Ising model on the three-layer fcc(111) film, with J₁, J₁′, J₁″, J₃‴ and h

The infinite three-layer fcc(111) film consists of the integer points (x, y, z) with x − y ≡ z mod 3 and z = 0, 2 (type A) or 1 (type B), with metric R² = x² + xy + y² + 2z². Each site has a spin σ = ±1, and H = Σ J σᵢσⱼ − Σ h σᵢ, counting each pair once, with couplings labelled by symmetry class.

class | R² | example | pairs per site
1 | 3 | (0,0,0) to (1,1,0), A–A | 2
1′ | 3 | (0,0,0) to (1,0,1), A–B | 2
1″ | 3 | (1,0,1) to (0,2,1), B–B | 1
3‴ | 9 | (−2,0,1) to (1,0,1), B–B | 1

Bound the ground-state energy per site, E₀, for (J₁, J₁′, J₁″, J₃‴, h) = (4, 3, 1, 2, 12), (12, −4, 13, 3, 64), (4, 2, 4, 2, 7) and (5, 1, 1, 1, 11).

With spatial averages M = ⟨σ⟩ and C = ⟨σᵢσⱼ⟩, the energy per site is E = 2J₁C₁ + 2J₁′C₁′ + J₁″C₁″ + J₃‴C₃‴ − (2/3)hM_A − (1/3)hM_B. An inequality that holds in every state of a small cluster can be averaged over all the cluster's symmetry images. That makes it a linear constraint on these moments in any configuration, periodic or not. Below, a, b, c, … are the values on a cluster's sites, in order, and brackets give the classes of their pairs. Each step adds a constraint that the last optimum violates, and minimizes E again. The steps were picked from a wider search, with the final certificate known.

For (4, 3, 1, 2, 12), E = −8M_A − 4M_B + 8C₁ + 6C₁′ + C₁″ + 2C₃‴. Term by term, E ≥ −29 at the moments (M_A, M_B, C₁, C₁′, C₁″, C₃‴) = (1, 1, −1, −1, −1, −1).
On the pair a (0,0,0), b (1,1,0) [types AA; in class 1], L₁ = ⟨(1−a)(1−b)⟩ = 1 − 2M_A + C₁ ≥ 0. It was −2 at the last optimum; now linear programming gives E ≥ −21 at (0, 1, −1, −1, −1, −1).
On (−2,0,1), (1,0,1) [types BB; in class 3‴], L₂ = ⟨(1−a)(1−b)⟩ = 1 − 2M_B + C₃‴ ≥ 0. It was −2; now E ≥ −17 at (0, 1, −1, −1, −1, 1).
On (1,0,1), (0,2,1) [types BB; in class 1″], L₃ = ⟨(1−a)(1−b)⟩ = 1 − 2M_B + C₁″ ≥ 0. It was −2, but (0, 0, −1, −1, −1, −1) still reaches −17.
On the equilateral triangle a (0,0,0), b (1,1,0), c (1,0,1) [types AAB; ab in class 1; ac, bc in 1′], ⟨(a+b+c)²⟩ = 3 + 2C₁ + 4C₁′ ≥ 1, as the sum is odd, so L₄ = 1 + C₁ + 2C₁′ ≥ 0. It was −2; now E ≥ −11 at (0, 0, −1, 0, −1, −1).
On (1,−3,1), (−2,0,1), (1,0,1) [types BBB; all pairs in class 3‴], (a+b+c)² ≥ 1 gives L₅ = 1 + 3C₃‴ ≥ 0. It was −2; now E ≥ −31/3 at (0, 1/3, −1, 0, −1/3, −1/3).
On (2,−1,0), (0,0,0), (1,1,0) [types AAA; all pairs in class 1], (a+b+c)² ≥ 1 gives L₆ = 1 + 3C₁ ≥ 0. It was −2; now E ≥ −29/3 at (1/3, 1/3, −1/3, −1/3, −1/3, −1/3).
On the regular tetrahedron a (2,−1,0), b (0,0,0), c (1,1,0), d (1,0,1) [types AAAB; ab, ac, bc in 1; ad, bd, cd in 1′], ⟨(a+b+c+d−1)²⟩ = 5 − 6M_A − 2M_B + 6C₁ + 6C₁′ ≥ 1, so L₇ = 2 − 3M_A − M_B + 3C₁ + 3C₁′ ≥ 0. It was −4/3; now E ≥ −7 at (1/3, 1/3, −1/3, 1/9, −1/3, −1/3).
On the centred triangle a (0,−1,1), b (3,−1,1), c (1,0,1), d (0,2,1) [types BBBB; ac, bc, cd in 1″; ab, ad, bd in 3‴], ⟨(a+b+c+d−1)²⟩ = 5 − 8M_B + 6C₁″ + 6C₃‴ ≥ 1, so L₈ = 2 − 4M_B + 3C₁″ + 3C₃‴ ≥ 0. It was −4/3; now E ≥ −59/9 at (1/3, 1/3, −1/3, 1/9, 1/9, −1/3).
The certificate is E + 59/9 = L₁ + (1/3)L₂ + (2/9)L₅ + (1/3)L₆ + 2L₇ + (1/3)L₈, in which no term is negative. From above, a search of periodic cells suggests σ = −1 only at (0,0,0), (3,0,0), (0,3,0), (0,−1,1), (1,0,1), (−1,1,1), (0,1,2), (3,1,2), (0,4,2), with periods (3,3,0), (−3,6,0) (27-site cell). Per cell 36 of 54, 24 of 54, 12 of 27 and 18 of 27 pairs are antiparallel, which matches the optimum, so E₀ = −59/9.
Relative to the ordering energy (a uniformly random configuration’s energy minus this one’s), 59/9, the gap went 342%, 220%, 159%, 159%, 68%, 58%, 47%, 6.8%, 0, and dropping one constraint reopens it to 20% (L₁), 6.8% (L₂), 6.8% (L₅), 10% (L₆), 42% (L₇) or 6.8% (L₈). For general couplings the multipliers are (h − 3J₁′)/3 on L₁, (h − 2J₁′ − 4J₁″)/6 on L₂, (2J₁′ − 2J₁″ + 6J₃‴ − h)/18 on L₅, (6J₁ − 3J₁′ − h)/9 on L₆, 2J₁′/3 on L₇ and J₁″/3 on L₈. Varying h alone, the proof holds for 10 ≤ h ≤ 15. Below 10 the structure is beaten by σ = −1 only where 3x + 3y + z ≡ 0, 1, 5, 7, 9, 13, 14 mod 18 (18-site cell), with moments (1/3, 0, −1/3, 0, −1/3, −1/3).

For (12, −4, 13, 3, 64), E = −(128/3)M_A − (64/3)M_B + 24C₁ − 8C₁′ + 13C₁″ + 3C₃‴. With L₁ to L₈, E ≥ −380/9 at (1/3, 0, −1/3, 1, −1, 1/3).
On the sites of L₇, ⟨(a+b+c−d−1)²⟩ = 5 − 6M_A + 2M_B + 6C₁ − 6C₁′ ≥ 1, so L₉ = 2 − 3M_A + M_B + 3C₁ − 3C₁′ ≥ 0. It was −3; now E ≥ −36 at (1, 1/2, 1, 5/6, 0, 0).
On the regular tetrahedron a (0,0,0), b (0,−1,1), c (1,0,1), d (−1,1,1) [types ABBB; ab, ac, ad in 1′; bc, bd, cd in 1″], ⟨(b+c+d−a−1)²⟩ = 5 + 2M_A − 6M_B − 6C₁′ + 6C₁″ ≥ 1, so L₁₀ = 2 + M_A − 3M_B − 3C₁′ + 3C₁″ ≥ 0. It was −1; now E ≥ −104/3 at (1/2, 1/2, 0, 1/3, 0, 0).
The certificate is E + 104/3 = 20L₁ + L₂ + 7L₃ + (2/3)L₈ + (4/3)L₉ + (4/3)L₁₀. Take σ = −1 only at (0,0,0), (2,1,1), (3,1,2), with periods (2,2,0), (−2,4,0) (12-site cell). Per cell 12 of 24, 8 of 24, 6 of 12 and 6 of 12 pairs are antiparallel, which matches the optimum, so E₀ = −104/3.
Relative to the ordering energy, 104/3, the gap went 22%, 3.8%, 0, and dropping one constraint reopens it to 35% (L₁), 3.8% (L₂), 12% (L₃), 2.6% (L₈), 1.3% (L₉) or 3.8% (L₁₀). For general couplings the multipliers are h − 4J₁ − J₁′ on L₁, (2J₃‴ + 3h − 12J₁ − 8J₁′ − 6J₁″)/8 on L₂, (36J₁ + 16J₁′ + 2J₁″ − 6J₃‴ − 5h)/8 on L₃, (12J₁ + 8J₁′ + 6J₁″ + 6J₃‴ − 3h)/24 on L₈, (6J₁ + J₁′ − h)/3 on L₉ and (h − 6J₁ − 3J₁′)/3 on L₁₀. Varying h alone, the proof holds for 184/3 ≤ h ≤ 68. Above 68 the structure is beaten by σ = −1 only at (1,0,1), with periods (2,2,0), (−2,4,0) (12-site cell), with moments (1, 1/2, 1, 1/2, 0, 0).

For (4, 2, 4, 2, 7), E = −(14/3)M_A − (7/3)M_B + 8C₁ + 4C₁′ + 4C₁″ + 2C₃‴. With L₁ to L₁₀, E ≥ −151/18 at (1/3, −1/2, −1/3, −1/6, −1, −1/3).
On (1,0,1), (2,1,1), (0,2,1) [types BBB; all pairs in class 1″], (a+b+c)² ≥ 1 gives L₁₁ = 1 + 3C₁″ ≥ 0. It was −2; now E ≥ −56/9 at (1/3, 0, −1/3, 0, −1/3, −1/3).
The certificate is E + 56/9 = (5/12)L₅ + (10/9)L₆ + (13/9)L₇ + (1/4)L₈ + (1/9)L₉ + (13/12)L₁₁. Take σ = −1 only where 3x + 3y + z ≡ 0, 1, 5, 7, 9, 13, 14 mod 18 (18-site cell). Per cell 24 of 36, 18 of 36, 12 of 18 and 12 of 18 pairs are antiparallel, which matches the optimum, so E₀ = −56/9.
Relative to the ordering energy, 56/9, the gap went 35%, 0, and dropping one constraint reopens it to 13% (L₅), 36% (L₆), 21% (L₇), 5.4% (L₈) or 35% (L₁₁). Dropping just L₉ costs nothing. The simpler choice of σ = −1 only where x + y ≡ 0 mod 2 (6-site cell) has moments (0, 0, −1/3, −1/3, −1/3, −1/3), so the certificate's nonzero term is L₉ = 2, and it lies (1/9)·2 = 2/9 above the lower bound.

For (5, 1, 1, 1, 11), E = −(22/3)M_A − (11/3)M_B + 10C₁ + 2C₁′ + C₁″ + C₃‴. With L₁ to L₁₁, E ≥ −131/18 at (1/3, 1/2, −1/3, 1/6, 0, 0).
The certificate is E + 131/18 = (5/8)L₂ + (5/8)L₃ + (8/9)L₆ + (14/9)L₇ + (1/8)L₈ + (8/9)L₉. Take σ = −1 only at (0,0,0), (3,0,0), (0,3,0), (3,3,0), (1,0,1), (3,2,1), (−1,4,1), (0,1,2), (3,1,2), (0,4,2), (3,4,2), with periods (6,0,0), (0,6,0) (36-site cell). Per cell 48 of 72, 30 of 72, 18 of 36 and 18 of 36 pairs are antiparallel, which matches the optimum, so E₀ = −131/18.
Relative to the ordering energy, 131/18, dropping one constraint reopens the gap to 11% (L₂), 1.3% (L₃), 23% (L₆), 14% (L₇) or 2.3% (L₈). Dropping just L₉ costs nothing. As C₃‴ = (1/4)L₂ − (3/4)L₃ + (1/4)L₈, any configuration within ε of E₀ has −(6/5)ε ≤ C₃‴ ≤ 2ε.

The searches whose results were kept took 0.5 s.